Certifying the spin gap of a wheel with 6 spokes in the Hubbard model

The seven sites have one orbital each, and the 12 bonds are 1–2–…–7, 1–6, 1–7, 2–7, 3–7, 4–7 and 5–7. The Hamiltonian is H = −t Σ hᵢⱼ + U Σ nᵢ↑nᵢ↓, where hᵢⱼ = Σσ (c†ᵢσ cⱼσ + h.c.) hops along a bond. Here t = 1 and U = 6, so energies are in units of t.

For seven electrons in this finite lattice model, E(S) is the lowest energy with total spin S. Which spin lies lowest, and by how much?

Bounds are rounded outwards (lower ones down, upper ones up, after a tiny safety margin that can shift even round values). Gaps and percentages come from the rounded numbers.

The one-electron levels are −3.646, −1 (twice), 1 (twice), 1.646 and 2, so seven free electrons leave an open shell, with one in the two orbitals at 1. That level is spanned by |1⟩ − |2⟩ + |4⟩ − |5⟩ and |1⟩ − |3⟩ + |4⟩ − |6⟩. The odd ring on sites 1, 2 and 7 puts the graph outside Lieb's theorem.

S | multiplets | free electrons | E(S) ≤ (numerical eigenvector)
1/2 | 784 | −10.29 | −3.524
3/2 | 392 | −8.29 | −2.934
5/2 | 48 | −5.65 | −2.168
7/2 | 1 | 0.00 | 0.001

The trial states suggest Δ = E(3/2) − E(1/2) ≈ 0.590, but a positive lower bound on Δ needs a lower bound on E(3/2) above −3.524. We minimize ⟨H⟩ over moments for which ⟨A†B⟩ is a positive semidefinite matrix, and verify the dual solution in interval arithmetic. The sector enters as ⟨A†Z⟩ = 0 for Z = Σnᵢ − 7 and the total Sᶻ − S and S⁺, which annihilate a multiplet's top state. Moments are averaged over the 12 permutations of the sites that preserve H. Rung 0 draws A and B from 1, cᵢσ, nᵢ, nᵢ↑nᵢ↓, cᵢ↑cᵢ↓ and the spins Sᵢ, and each later rung adds a family, all together with adjoints, spin-rotated images and i ↔ j.

rung | added | moments | seconds | E(1/2) ≥ | E(3/2) ≥ | Δ ≥ | Δ ≤
0 | – | 49 and 49 | 0.1 | −10.001 | −8.001 | −4.477 | 7.067
1 | nᵢ↓cᵢ↑ on the 7 sites | 67 and 67 | 0.1 | −5.029 | −4.119 | −0.595 | 2.095
2 | Sᶻᵢcⱼ↑ + S⁻ᵢcⱼ↓ on the 12 bonds | 168 and 168 | 0.3 | −4.067 | −3.400 | 0.124 | 1.133
3 | Sᶻᵢcₖ↑ + S⁻ᵢcₖ↓ on the 9 pairs i, k two bonds apart | 283 and 283 | 0.7 | −3.831 | −3.264 | 0.260 | 0.897
4 | nᵢcⱼ↑ on the 12 bonds | 445 and 445 | 2.0 | −3.819 | −3.234 | 0.290 | 0.885
5 | c†c and cc on all 21 pairs (the D, Q and G conditions) | 542 and 542 | 4.2 | −3.783 | −3.140 | 0.384 | 0.849
6 | Sᶻᵢ(nⱼ↓ − ½)cⱼ↑ + S⁻ᵢ(nⱼ↑ − ½)cⱼ↓ on the 12 bonds | 777 and 777 | 6.5 | −3.714 | −3.108 | 0.416 | 0.780
7 | S⁺ᵢcⱼ↓ on the 12 bonds | 982 and 982 | 40 | −3.698 | −3.059 | 0.465 | 0.764

Rung 2 is the first to prove Δ > 0, and the last bracket is 51% as wide as the expected gap. For the other spins, rung 1 without the condition on S⁺ gives E(S) ≥ −2.581 for all S ≥ 5/2. So the ground state is a doublet, and these bounds put every other spin at least 0.465 higher. Here the sectors are small enough for verified Cholesky factorizations of H − E. With the numerical eigenvectors they give −3.5245 ≤ E(1/2) ≤ −3.5244 and −2.9343 ≤ E(3/2) ≤ −2.9342, so 0.5901 ≤ Δ ≤ 0.5903. The differences of each rung's two lower bounds, 0.910, 0.667, 0.567, 0.585, 0.643, 0.606 and 0.639 from rung 1 on, are only estimates. At rung 7, a rotation-invariant mixture with only ⟨S²⟩ ≥ 15/4 has 363 moments and gives E(3/2) ≥ −3.349, a loss of 0.290. Keeping Sᶻ = 3/2 but dropping the condition on S⁺ gives −3.063, a loss of 0.004.

Some uncertified moments at rung 7, beside the symmetry-averaged trial states', are:

moment | S = 1/2, optimum | S = 1/2, trial | S = 3/2, optimum | S = 3/2, trial
⟨Sᶻ₁⟩ | 0.065 | 0.010 | 0.228 | 0.176
⟨Sᶻ₇⟩ | 0.110 | 0.439 | 0.133 | 0.444
⟨h₁₂⟩ | 0.690 | 0.797 | 0.511 | 0.652
⟨h₁₇⟩ | 0.444 | 0.274 | 0.426 | 0.240
electrons per orbital at −3.646 | 1.801 | 1.766 | 1.761 | 1.721
electrons per orbital at −1.000 | 1.533 | 1.532 | 1.314 | 1.325
electrons per orbital at 1.000 | 0.606 | 0.466 | 0.784 | 0.669
electrons per orbital at 1.646 | 0.631 | 0.942 | 0.645 | 0.982
electrons per orbital at 2.000 | 0.289 | 0.296 | 0.398 | 0.307

For other values of U the first rungs give these lower bounds on Δ.

U | E(1/2) ≤ | E(3/2) ≤ | difference | rung 1 | rung 2 | rung 3 | rung 4 | rung 5 | rung 6 | rung 7
−8 | −29.084 | −22.358 | 6.726 | 5.819 | 5.916 | 6.025 | 6.168 | 6.485 | 6.487 | 6.510
−2 | −14.156 | −11.394 | 2.762 | 2.426 | 2.474 | 2.526 | 2.584 | 2.730 | 2.731 | 2.738
1 | −8.634 | −6.953 | 1.681 | 1.433 | 1.535 | 1.600 | 1.611 | 1.670 | 1.671 | 1.675
2 | −7.165 | −5.780 | 1.385 | 0.816 | 1.051 | 1.172 | 1.199 | 1.332 | 1.336 | 1.351
4 | −4.817 | −3.962 | 0.855 | −0.229 | 0.291 | 0.447 | 0.483 | 0.638 | 0.651 | 0.692
8 | −2.750 | −2.278 | 0.472 | −0.687 | 0.111 | 0.217 | 0.239 | 0.293 | 0.340 | 0.380
16 | −1.471 | −1.214 | 0.257 | −0.489 | 0.137 | 0.175 | 0.182 | 0.201 | 0.223 | 0.244